The terms of spin 1 of f⁴ with Coulomb repulsion: a test of Hund's first rule by pair counting

Four electrons occupy the 14 states of one l = 3 shell, as in Pm³⁺, without spin–orbit coupling. They interact with the Slater–Condon parameters F₂ = 340, F₄ = 49 and F₆ = 5 cm⁻¹ (F₂ = F²/225, F₄ = F⁴/1089, F₆ = F⁶/7361.64, and F⁰ is dropped). Bound E, the lowest of the 22 terms of spin 1, and compare it with the term that Hund's rules pick.

Bounds are rounded outwards (lower ones down, upper ones up). Gaps and percentages come from the printed numbers.

H = Σ V_λ n_λ, where n_λ counts the pairs of orbital angular momentum λ, and the V_λ for λ = 0, 1, … are
¹S: 60 F₂ + 198 F₄ + 1716 F₆ = 38682
³P: 45 F₂ + 33 F₄ − 1287 F₆ = 10482
¹D: 19 F₂ − 99 F₄ + 715 F₆ = 5184
³F: −10 F₂ − 33 F₄ − 286 F₆ = −6447
¹G: −30 F₂ + 97 F₄ + 78 F₆ = −5057
³H: −25 F₂ − 51 F₄ − 13 F₆ = −11064
¹I: 25 F₂ + 9 F₄ + F₆ = 8946
Hund's term ⁵I occurs once and contains the determinant with m = 3, 2, 1, 0 up. That has n₁ = 3/7, n₃ = 5/3 and n₅ = 82/21, so E(⁵I) = −49455. Likewise m = 3, 2, 1 up and m = 3 down is a ³M state with n₃ = 2/3, n₄ = 3/11, n₅ = 10/3 and n₆ = 19/11, so E ≤ −27105.

Minimizing ⟨H⟩ over mean n_λ ≥ 0, under conditions that every state obeys, bounds E from below. Of the 6 pairs, spin 1 makes Y = n₁ + n₃ + n₅ = S(S + 1)/2 + 3·4·2/8 = 4 triplets. So E ≥ −54370, at n₄ = 2 and n₅ = 4. The squares of the charge and spin multipoles of rank k ≤ 6 can't be negative: G_k = 4 + 2 Σ R_k n_λ ≥ 0 and G′_k = 12 + 2 (Σ_(λ odd) − 3 Σ_(λ even)) R_k n_λ ≥ 0, with the 6j symbol R_k = 7(−1)^λ{3 3 λ; 3 3 k}. With v particles unpaired (the seniority), the quasi-spin Casimir gives n₀ = (4 − v)(12 − v)/28. The levels divide into 3 with v = 2 and 19 with v = 4, so n₀ ≤ 5/7.

Each step imposes the violated condition that raises the bound most.
1. G₂ = 4 + (60 n₀ + 45 n₁ + 19 n₂ − 10 n₃ − 30 n₄ − 25 n₅ + 25 n₆)/30 is −4/3 there. Imposing G₂ ≥ 0 gives E ≥ −46010, at n₂ = 40/49, n₄ = 58/49 and n₅ = 4.
Now all 13 hold. The linear program's multipliers give a certificate, in which no term after the first is negative in this sector. Using Σ n_λ = 6,
H = −46010 + 24929 n₀ + 6916 n₁ + 1482 n₃ + 2508 n₆ + 6270 G₂ − 7052 (Y − 4) ≥ −46010.

The best S = 1 vector in 27 determinants, with n_λ ≈ 0, 0.08, 0.43, 0.78, 0.93, 3.15, 0.64, gives E ≤ −35747. Its excess of 10263 over −46010 comes from the certificate's terms (multiplier times value in the unrounded state), led by 6270·1.11 for G₂ (68%), 2508·0.642 for n₆ (16%), 1482·0.776 for n₃ (11%) and 6916·0.0751 for n₁ (5%). The linear program (1 ms) leaves a gap of 75% of 13708, that vector's distance to ⁵I. For O cubic in the fermion operators, O†O + OO† ≥ 0 has no three-body part. These T1 and T2 conditions (80 ms) raise the bound to −41563 (gap 42%).
So 7892 ≤ E − E(⁵I) ≤ 13708 cm⁻¹, with the lower bound from the run with T1 and T2, whose own certificate isn't printed. The terms of spin 1 obey Hund's first rule, as is proved from step 1 on.

Lower and upper bounds on the lowest term of each spin, measured from ⁵I:
S | how many | linear program | + T1, T2 | at most
2 | 5 | −7695 | −3058 | 0
1 | 22 | 3445 | 7892 | 13708
0 | 20 | 10497 | 16115 | 22106
The ground state has S = 2, and a change of spin costs at least 7892 cm⁻¹.